Glauber dynamics of the Ising antiferromagnet in a field on the Lieb lattice

Every site of the Lieb lattice (each corner site has 4 neighbours; each edge site has 2 neighbours) has a spin + or −. A configuration's weight has a factor 2/5 per bond with equal spins and 3 per +. At rate 1 each site is redrawn given the rest. Bound the generator's least nonzero decay rate Δ, for all large periodic systems whose sides are multiples of 6 cells.

All bounds and ranges are rounded outwards (lower limits down, upper ones up). The percentage width comes from the printed bounds.

Dobrushin's bound. A one-site difference between two coupled copies heals at rate 1. It spreads to a neighbour no faster than its influence, the total variation by which it changes that neighbour's law. So Δ ≥ 1 − Σ influence. Throughout, outside neighbours are treated as independent, even if shared or adjacent, which only adds cases. A site's law, as one neighbour (the partner) changes, with one row for each value of its odds:
other neighbours | odds +:− without the partner | P(+) if the partner is +, − | influence (decimals rounded up)
corner site:
+++ | 24:125 | 48/673, 12/37 | 0.2531
++− | 6:5 | 12/37, 3/4 | 63/148
+−− | 15:2 | 3/4, 75/79 | 63/316
−−− | 375:8 | 75/79, 1875/1891 | 0.0422
edge site:
+ | 6:5 | 12/37, 3/4 | 63/148
− | 15:2 | 3/4, 75/79 | 63/316
Here weighting corner and edge sites 7:5 multiplies each term by the neighbour's weight over the site's, and 1 − max((20/7)·63/148, (14/5)·63/148) is −8/37, so it fails.

Pairs. Minus the generator is a sum H of projectors hₓ = 1 − (conditional average over site x), which commute unless adjacent, so H² ≥ H + Σ{h,h′} over bonds. Also {h,h′} ≥ −c(th + h′/t) for any t > 0, with c the two sites' maximal correlation given the rest. The largest distinct values:
their odds without each other | joint weights | c²
6:5, 6:5 | [[36,75], [75,25]] | 4725²/(111·100·111·100) = 3969/21904
So the largest c equals the largest influence, and this gains nothing on Dobrushin.

The coefficient of h may depend on the other sites, which h leaves alone. An exact check shows {h,h′} + ah + a′h′ ≥ 0 with these a, listed by the site's odds without its partner, for partner +, −:
corner site: 24:125 → 0.242, 0.111; 6:5 → 0.286, 0.342; 15:2 → 0.142, 0.315; 375:8 → 0.023, 0.242
edge site: 6:5 → 0.484, 0.722; 15:2 → 0.246, 0.484
Over its bonds, a site's a add up, for example, to 4·0.242 = 0.968 amid ++++ (corner); 0.111 + 3·0.286 = 0.969 amid +++− (corner); 2·0.342 + 2·0.142 = 0.968 amid ++−− (corner); 3·0.315 + 0.023 = 0.968 amid +−−− (corner); 2·0.484 = 0.968 amid ++ (edge); 0.722 + 0.246 = 0.968 amid +− (edge); 2·0.484 = 0.968 amid −− (edge). The largest possible sum is 0.969, so Δ ≥ 0.031.

Clusters. A semidefinite program shares the products in H² among the bonds and the connected sets of k sites, so that each set's Σb{h,h′} + Σah is ≥ 0 for every boundary. Then Δ ≥ 1 − Σa, summed over the sets that contain a site.
k | shapes | boundary cases | Δ ≥ (each a constant) | Δ ≥ (each a depends on the neighbours) | unknowns in the latter | seconds
2 | 1 | 8 | fails (≈ −0.20) | 0.0333 | 12 | 0.01
3 | 2 | 27 | fails (≈ −0.024) | 0.0967 | 40 | 0.05
4 | 2 | 40 | 0.0497 | 0.115 | 60 | 0.2
5 | 4 | 88 | 0.0684 | 0.126 | 110 | 4
Without the positive products of non-neighbours, k = 5 gives 0.0683.

Upper bound. Δ ≤ ⟨H²⟩/⟨H⟩ for any test function. Take Σεₓuₓ, with u = 1, −1 on +, − and ε alternating in sign, of size 3:2 on corner and edge sites. With dₓ = hₓuₓ, the ratio is 1 + 2Σ_bonds Re(ε*ε′)⟨dd′⟩/Σ_sites |ε|²⟨d²⟩. Each average lies between its extremes over all boundary conditions of a surrounding patch:
patch | ⟨d²⟩ corner | ⟨d²⟩ edge | ⟨dd′⟩ | Δ ≤
6 sites (0.01 s) | 0.428 to 0.579 | 0.333 to 0.828 | 0.097 to 0.243 | 0.607
10 sites (0.02 s) | 0.461 to 0.57 | 0.38 to 0.712 | 0.111 to 0.19 | 0.508
14 sites (0.03 s) | 0.471 to 0.565 | 0.403 to 0.706 | 0.119 to 0.188 | 0.468
20 sites (0.6 s) | 0.485 to 0.549 | 0.422 to 0.676 | 0.125 to 0.183 | 0.421
Per cell, the last is 1 + (−48·0.125)/(9·0.549 + 8·0.676). So 0.126 ≤ Δ ≤ 0.421, a width of 70% of the upper bound.